Ground state of 17 particles with the Riesz repulsion 1/r² in an annulus

17 identical classical particles are confined to the flat annulus 0.5 ≤ ρ ≤ 1. Each of the 136 pairs adds v = 1/r², with r the straight-line distance. Enclose the lowest energy E₀ over all configurations.

Bounds, including the cost of any other n, are rounded outwards (lower ones down, upper ones up) after allowing for numerical error, which can move even a round value. Gaps come from the printed bounds, and shares of the gap are rounded so that they add up.

The tangent in r² at r = 1.46 gives v ≥ 0.93826 − 0.22009r² (rounded outwards). All points lie in a ball of squared radius 1, so Σ_pairs r² ≤ 289, and E₀ ≥ 63. A regular 17-gon at ρ = 1 has the distances 0.367, 0.722, 1.053, 1.347, 1.596, 1.79, 1.924, 1.991. Unrounded, they give v = 7.4044, 1.9158, 0.90210, 0.55082, 0.39257, 0.31199, 0.27024, 0.25215, so E₀ ≤ 204.1.

The best of 600 numerical descents (one mirror line), with its particles grouped by ρ, and with distances and energies from the unrounded positions:
particles | ρ | azimuths φ (°) | nearest r | Σv within
4 | 0.5 | 24 115 205 294 | 0.5 to 0.52 | 10.00
13 | 1 | 0 28 56 83 111 139 166 194 222 250 277 305 333 | 0.47 to 0.48 | 91.08
Pairs between rows add 69.18. The total, verified and rounded up, gives E₀ ≤ 170.26.

Let K(x, x′) = Σ_m K_m(ρ, ρ′) cos m(φ − φ′). If each K_m is a positive semidefinite form in a few functions of ρ, then Σ_ij K, with i = j included, is a sum of squares. Subtracting it and sharing the one-body terms among the pairs gives E₀ ≥ 136 min [v − 2K(x, x′) + W(x) + W(x′)] with W = −K(x, x)/16. With functions adapted to the trial configuration above, a semidefinite program picks K at sampled positions, and the minimum is then bounded rigorously on small cells that cover all positions. Its dual, the relaxed optimum, is a pair distribution that no configuration need have. The table gives its (uncertified) particle count and mean ρ in zones cut midway between the rows above. Gaps are relative to 17a|v′(a)| = 153, with a = 0.472 the median nearest distance.
functions for m = 0, 1, … | relaxed optimum | lower bound | gap | seconds
3 1 1 1 1 | 1.02 at 0.5, 15.98 at 1 | 131.3 | 25% | 4.5
3 2 2 2 1 1 1 | 2.85 at 0.5, 14.15 at 1 | 157.7 | 8.2% | 6.6
4 3 3 3 2 2 2 1 1 1 1 | 4.11 at 0.5, 12.89 at 1 | 169.58 | 0.44% | 7.1
5 4 4 4 4 3 3 3 3 2 2 2 1 1 1 1 | 4.2 at 0.5, 12.8 at 1 | 170.01 | 0.16% | 6.5
7 6 6 6 5 5 5 5 4 4 4 4 3 3 2 2 2 2 1 1 1 1 | 4.16 at 0.5, 12.84 at 1 | 170.05 | 0.14% | 5.0

A harmonic costs nothing on a thin ring where its own sum vanishes. On the trial's largest row, the unrounded angles give Σ_ij cos m(φ − φ′) = 0.0003, 3×10⁻⁶, 5×10⁻⁵, 0.05, 0.002, 2×10⁻⁵, 1×10⁻⁵, 0.004, 0.23, 0.001, 8×10⁻⁵, 0.04, 167.9, 0.05 for m = 1 to 14. Of the best kernel's gap of 0.21 (with shares from unrounded values), 54% is the trial's Σ_ij K, led by m = 4 (25%), m = 0 (15%), m = 9 (6%) and m = 12 (4%). Passing from sampled positions to whole cells loses 24%, and the rest is pairs above the minimum.

The number n of particles with ρ < 0.75 is 4 in the trial and 4.16 in the best kernel's relaxed optimum. Once n is fixed, pairs with two, one or no particles there can have separate minima. For n = 4 a new kernel gives 6 × 0.767325 + 52 × 1.276067 + 78 × 1.271677 ≥ 170.15. One more kernel is made for n = 0 to 3 together and one for n = 5 to 17 together (19 s in all), and each n takes the best bound from any kernel, the earlier ones included:
n | E, at least
0 to 1 | 183.31
2 | 178.80
3 | 173.47
4 | 170.15
5 | 171.35
6 | 174.43
7 to 17 | 177.35
Every ground state thus has n = 4, and any other n costs at least 1 more. In all, 170.15 ≤ E₀ ≤ 170.26, a gap of 0.072% against the tangent's 70%.